Ground-state energy of soft matter in 7 dimensions with the contact repulsion max(0, 1 − r/2.3)^(3/2)

Identical classical particles lie in 7 dimensions at mean density 1, with the pair energy v(r) = max(0, 1 − r/2.3)^(3/2). They may coincide. Bound e₀, the infimum of the energy per particle e over all periodic configurations, with any cell and any number of particles in it.

Bounds are rounded outwards (lower ones down, upper ones up) after allowing for numerical error, which can move even a round value. Unless stated otherwise, gaps come from the printed bounds.

Poisson summation gives, for any smooth and rapidly falling radial h,
e = [ĥ(0) − h(0)]/2 + ½ Σ n (v − h)(r) + ½ Σ m ĥ(k),
where n is the mean number of partners at distance r, m ≥ 0 is the Bragg intensity at |k| > 0 (1 for each reciprocal vector of a lattice), and transforms use exp(−2πik·x). The first term is Cohn and Kumar's bound if h ≤ v and ĥ ≥ 0. Numerically v̂(0) = 90.35, and v̂ dips to −0.51 at k = 0.72, so h = v isn't allowed. The E₇* crystal has its first Bragg shell at 1.346, and putting that at the dip would take (1.346/0.72)⁷ = 80 particles per site.

The best trial crystal from a wider scan, and four of its rivals, with each pair on a site costing v(0) = 1. Both v and e use the unrounded r, and e covers all shells, with the tail bounded.
crystal | per site | first three r (n) on other sites | v(r) | e, at most
E₇ | 42 | 2.296 (5292), 3.247 (31752), 3.976 (87024) | 8.23×10⁻⁵, 0, 0 | 20.72
E₇ | 43 | 2.303 (5418), 3.257 (32508), 3.99 (89096) | 0, 0, 0 | 21.01
E₇ | 41 | 2.288 (5166), 3.235 (30996), 3.963 (84952) | 0.000388, 0, 0 | 21.01
E₇ | 44 | 2.311 (5544), 3.268 (33264), 4.003 (91168) | 0, 0, 0 | 21.51
E₇ | 40 | 2.28 (5040), 3.224 (30240), 3.949 (82880) | 0.000829, 0, 0 | 21.59

A certificate of degree 3. With x = 0.5πr² and y = πk²/0.5, the transform takes x, x², x³ times e⁻ˣ to 3.5 − y, 15.75 − 9y + y², 86.625 − 74.25y + 16.5y² − y³ times 0.5^(−7/2) e⁻ʸ. So
h = (0.924 − 0.0935x + 0.224x² − 0.0275x³) e⁻ˣ has
ĥ = 0.5^(−7/2) (1.7425625 + 0.119375y − 0.22975y² + 0.0275y³) e⁻ʸ.
Interval arithmetic proves h ≤ v and ĥ ≥ 0. It's nearly tight at r = 0.22 (v = 0.8600, h = 0.8510), r = 2.3 (v = 0, h = −4.048×10⁻⁵) and k = 0.92 (ĥ = 0.00088). With ĥ(0) = 19.715 it gives e₀ ≥ 9.

Higher degrees, verified in the same way, with the best of five widths. Gaps are relative to the upper bound. The shells (uncertified) are the first with a weight over 0.001 in the relaxed optimum, the cheapest n, m ≥ 0 that obey Poisson's formula to that degree. No configuration need have them.
degree | x/πr² | r (n) | k (m) | lower bound | gap | seconds (for that width)
3 | 0.5 | 0.216 (22.6), 2.3 (7604) | 0.919 (220) | 9.7 | 53% | 0.03
7 | 0.25 | 0.358 (39.1), 2.299 (5647), 3.409 (5.77×10⁴) | 0.824 (142) | 15.17 | 27% | 0.04
15 | 0.5 | 0.38 (42.8), 2.298 (5424), 3.28 (3.46×10⁴) | 0.805 (122), 1.183 (772) | 16.36 | 21% | 0.08
27 | 0.8 | 0.186 (1.87), 0.378 (40.8), 2.298 (5421) | 0.804 (123), 1.18 (771) | 16.44 | 21% | 0.1
41 | 0.8 | 0.163 (2.71), 0.394 (40.3), 2.298 (5414) | 0.804 (122), 1.181 (757) | 16.46 | 21% | 0.2
So 16.46 ≤ e₀ ≤ 20.72.

The gap, from unrounded values, shell by shell in the best trial state:
shell | n or m | share of gap
r = 0 | 41 | 20.5%
r = 2.296 | 5292 | 0.8%
r = 3.247 | 31752 | 0.1%
k = 0.754 | 56 | 19.1%
k = 0.871 | 126 | 22.3%
k = 1.153 | 576 | 1.3%
Farther shells supply 35.9%.

The last h also proves e₀ ≥ 16.94ρ − 0.48 at every density ρ. If no two particles are closer than r₀, h ≤ v is only needed beyond it, and degree 41 gives e ≥ 16.50 for r₀ = 0.3, e ≥ 20.29 for r₀ = 0.5 and e ≥ 29.88 for r₀ = 0.7. So no configuration that keeps all particles 0.7 apart can reach e₀.